The electron repulsion of difluorocarbene from energy bounds alone

Difluorocarbene, CF₂, lies in the yz plane, with z pointing from C along the bisector of its two equal bonds. It has C–F = 1.30 Å and ∠FCF = 105°. Ĥ is the Coulomb Hamiltonian of 14 electrons (10 more are frozen) in 10 orbitals: 4a₁² 3b₂² 5a₁² 1b₁² 1a₂² 4b₂² 6a₁² of Hartree–Fock (RHF) in cc-pVDZ, and the 3 virtual combinations closest to the STO-3G space. Its rounded integrals define a finite-basis problem, not the continuum one. Energies are in mEh, with totals counted from E(RHF) = −236.673 Eh. The Fock levels are 4a₁ −961 (76% on F), 3b₂ −823 (82% on F), 5a₁ −795 (85% on F), 1b₁ −774 (84% on F), 1a₂ −693 (100% on F), 4b₂ −679 (100% on F), 6a₁ −472 (77% on C), 2b₁ 153 (84% on C), 5b₂ 521 (71% on C) and 7a₁ 574 (64% on C). Percentages are uncertified weights of orbitals on sets of like atoms and, below, of vectors in excitations i → a of the RHF determinant (only the largest are listed).

ψ is the lowest of 1294 ¹A₁ states (in C₂v), and A is the electron repulsion, Σ1/r_ij over pairs of the 14 active electrons (in Eh). Operators are projected on these states. Enclose ⟨A⟩ in ψ from the concavity of the lowest energy of Ĥ + λA, using a sharp floor under the second level and these trial states, found anew at each λ in fixed orbitals: configuration interaction truncated by excitation rank. Bounds are rounded outwards. Widths are taken from the printed bounds; other table entries, intermediate steps and diagnostics use unrounded values.

As exceptions, the worked example's bounds on ⟨A⟩, its δ, each λ* and ratios quoted in the text come from the printed numbers. The Ritz bound U is rounded up, and Temple's L down.

The RHF value is 41.3. A's spectrum lies between A₋ = 39.76 and A₊ = 47.55. With ψ as a trial state, the lowest ¹A₁ level of Ĥ + λ(A − 41.32) obeys E₀(λ) ≤ E₀(0) + λ(⟨A⟩ − 41.32). So ⟨A⟩ is enclosed by a Ritz bound U ≥ E₀(0) and Temple's L = E − σ²/(β − E) ≤ E₀(±λ), where E and σ are a trial state's mean energy and spread. β is the second level (at λ = 0, 86% 6a₁² → 2b₁²) rounded down, and is proved by an untimed Cholesky factorization after lifting the lowest state. λ is in mEh per Eh.

CISDT (308 functions) has U = −72.74. At λ = 100, L = −98.609 − 82.210²/(401 + 98.609) ≈ −112.14, so ⟨A⟩ ≥ 41.32 + (−112.14 + 72.74)/100 ≈ 40.92. At λ = −100, L = −67.525 − 56.897²/(306 + 67.525) ≈ −76.20, so ⟨A⟩ ≤ 41.32 + (−72.74 + 76.20)/100 ≈ 41.36.
λ | E | σ | β | L | ⟨A⟩
−500 | −517.89 | 49.7 | −279 | −528.21 | ≤ 42.24
−200 | −89.13 | 52.9 | 194 | −99.04 | ≤ 41.46
−100 | −67.52 | 56.9 | 306 | −76.20 | ≤ 41.36
−50 | −67.28 | 61.5 | 351 | −76.34 | ≤ 41.40
−20 | −69.91 | 65.0 | 373 | −79.46 | ≤ 41.66
0 | −72.74 | 67.6 | 386 | −82.70 | –
20 | −76.39 | 70.3 | 396 | −86.86 | ≥ 40.61
50 | −83.34 | 74.6 | 406 | −94.71 | ≥ 40.88
100 | −98.61 | 82.2 | 401 | −112.14 | ≥ 40.92
200 | −141.76 | 98.2 | 365 | −160.79 | ≥ 40.87
500 | −351.25 | 144 | 180 | −390.38 | ≥ 40.68

Summed over excited states, the uncertified curvature −E₀″(0) is χ = 2×0.239²/461 (86% 6a₁² → 2b₁²) + 2×0.258²/507 (64% 1b₁ → 2b₁) + 2×0.427²/626 (69% 6a₁ → 7a₁) + 2×0.508²/972 (45% 3b₂ → 5b₂) + … ≈ 0.00206. If the uncertainty δ = U − L(0) = 9.96 and χ stayed constant, ±λ would give a width of 2δ/λ + χλ, which is least, 0.41, at λ* = √(19.92/0.00206) ≈ 98. Of the actual 0.44, rounding aside, about 49% comes from curvature, 45% from the errors of L and the rest from the error of U. Upper bounds E cannot replace L: doing so at λ = ±2 would claim [41.1557, 41.1598], and miss the true 41.1539.

For each trial space, trying round λ in a range set by λ*, the excitation gap and A's spread, and with the width in units of 0.165, the distance from RHF's 41.319 to the uncertified true 41.154:
trial | dimension | ms each | δ | λ* | best λ tried | lower | upper | width
RHF | 1 | <0.1 | 330 | 570 | ±200 | A₋ | 44.3 | 28
CISD | 74 | 0.5 | 38 | 190 | ±200 | 40.70 | 41.69 | 6.0
CISDT | 308 | 4 | 10 | 98 | ±100 | 40.92 | 41.36 | 2.7
CISDTQ | 785 | 32 | 0.79 | 28 | ±20 | 41.09 | 41.22 | 0.79
CISDTQ5 | 1155 | 120 | 0.037 | 6.0 | ±5 | 41.141 | 41.167 | 0.16

From CISDT to CISDTQ5, δ shrinks 270-fold and the width 17-fold. The RHF value, 41.3189, is first excluded by CISDTQ, and CISDTQ5 proves that correlation in this space lowers ⟨A⟩ by 0.151 to 0.178 Eh.

Varying C–F, with new orbitals but λ kept near its best value above, CISDTQ5 gives:
C–F | RHF value | β − U | δ | λ | lower | upper
1.10 Å | 44.05 | 584 | 0.0066 | ±2 | 43.9298 | 43.9395
1.30 Å | 41.32 | 460 | 0.037 | ±5 | 41.141 | 41.167
1.50 Å | 39.1 | 333 | 0.21 | ±10 | 38.836 | 38.907
1.80 Å | 36.45 | 175 | 1.8 | ±20 | 35.93 | 36.19
2.10 Å | 34.37 | 88 | 8.4 | ±20 | 33.28 | 34.19

So ⟨A⟩ falls at each step from 1.10 Å to 2.10 Å.